A particle in a heptomino

· · A B C
· D E · ·
F G · · ·

A to G are unit squares. Bound the lowest eigenvalue λ of the continuum −∇² in the lettered region, with ψ = 0 on its walls. Then bound the probabilities of some well-occupied squares.

Bounds, including those on probabilities, are rounded outwards (lower ones down, upper ones up). Gaps and the probabilities' ranges come from the printed bounds.

Enlarging the region lowers λ, so the enclosing 5×3 box gives λ ≥ π²(1/25 + 1/9) ≥ 1.491. Rounding it into a disc of the same area 7 also lowers it (Faber–Krahn), so λ ≥ 2.4048²π/7 ≥ 2.595. Along a wall-to-wall chord of length ℓ, the kinetic energy is at least π²/ℓ² per unit probability. Summed over the axis-parallel chords through a point, 1/ℓ² is 1/9 + 1/4 = 13/36 in A; 1/4 + 1/4 = 1/2 in D, E and G; 1/9 + 1 = 10/9 in B and C; 1/4 + 1 = 5/4 in F. So λ ≥ 13π²/36 ≥ 3.564.

The inscribed 3×1 rectangle ABC gives λ ≤ 10π²/9 ≤ 10.97. A better trial state mixes the normalized ground states of four rectangles, each extended by zero: u₁ on ABC (3×1, level 10.97), u₂ on AE (1×2, level 12.34), u₃ on DE (2×1, level 12.34) and u₄ on DG (1×2, level 12.34). Where they overlap, (∫uᵢuⱼ, ∫∇uᵢ·∇uⱼ) is (0.214, 0.767) for u₁u₂; (0.360, 1.78) for u₂u₃ and u₃u₄. These are rounded to the safe side, and ψ = 9u₁ + 10u₂ + 9u₃ + 6u₄ has ∫ψ² ≥ 440.2 and ∫|∇ψ|² ≤ 4217.05, so λ ≤ 9.580.

Hersch's method gives each shared edge its own number p, and adds p∫ψ² over that edge to the energy on one side and −p∫ψ² on the other, which changes nothing in total. Each square then separates into intervals with these Robin coefficients at their ends (∞ at walls), and λ is at least the lowest square's level. The table gives each interval's two coefficients and its ground state, with rounded constants and coordinates measured within the square, and adds up the exact levels, each rounded down.

square | x ends: ground state | y ends: ground state | level ≥
A | (∞, 1.9): sin(2.27x) | (−0.6, ∞): sin(1.05(1−y)) | 5.14 + 1.10 = 6.24
B | (−1.9, 2): sinh(1.90(1−x) + 1.8) | (∞, ∞): sin(πy) | −3.61 + 9.86 = 6.25
C | (−2, ∞): sinh(1.92(1−x)) | (∞, ∞): sin(πy) | −3.67 + 9.86 = 6.19
D | (∞, 0): sin(πx/2) | (0.7, ∞): sin(1.92(1−y)) | 2.46 + 3.68 = 6.14
E | (0, ∞): cos(πx/2) | (∞, 0.6): sin(1.88y) | 2.46 + 3.53 = 5.99
F | (∞, −2): sinh(1.92x) | (∞, ∞): sin(πy) | −3.67 + 9.86 = 6.19
G | (2, ∞): sin(2.29(1−x)) | (∞, −0.7): sin(0.921y) | 5.23 + 0.84 = 6.07

Hence λ ≥ 5.99, set by E. Subdividing tightens this. Each row below uses the optimal p on its grid for the lower bound, and Rayleigh–Ritz with piecewise biquadratic functions for the upper one. Graded parts grow as 1:3:5:… from both ends.

parts per side | numbers p | functions | lower | upper | gap/upper | time
1 | 6 | 13 | 6.12 | 8.22 | 26% | 8 ms
2 equal | 40 | 81 | 7.04 | 8.10 | 13% | 10 ms
4 equal | 192 | 385 | 7.54 | 8.02 | 6.0% | 30 ms
8 equal | 832 | 1665 | 7.78 | 7.99 | 2.6% | 90 ms
8 graded | 832 | 1665 | 7.86 | 7.98 | 1.5% | 90 ms
16 graded | 3456 | 6913 | 7.936 | 7.968 | 0.40% | 0.4 s

The certificate's 5.99 closes 55% of the gap between the chords' 3.564 and the upper bound 7.968.

Add a potential ±v where the ground state has probability P. As a trial state it gives λ(±v) ≤ λ ± vP, so with λ ≤ 7.968, Hersch's lower bounds on λ(+v) and λ(−v) confine P.

place | v | λ(+v) ≥ | λ(−v) ≥ | proved range of P | best trial state
E | 2 | 8.397 | 7.149 | 21.4% to 41.0% | 30.9%
D | 2 | 8.369 | 7.156 | 20.0% to 40.6% | 30.0%
A | 2 | 8.138 | 7.360 | 8.5% to 30.4% | 17.2%
G | 2 | 8.114 | 7.392 | 7.3% to 28.8% | 15.5%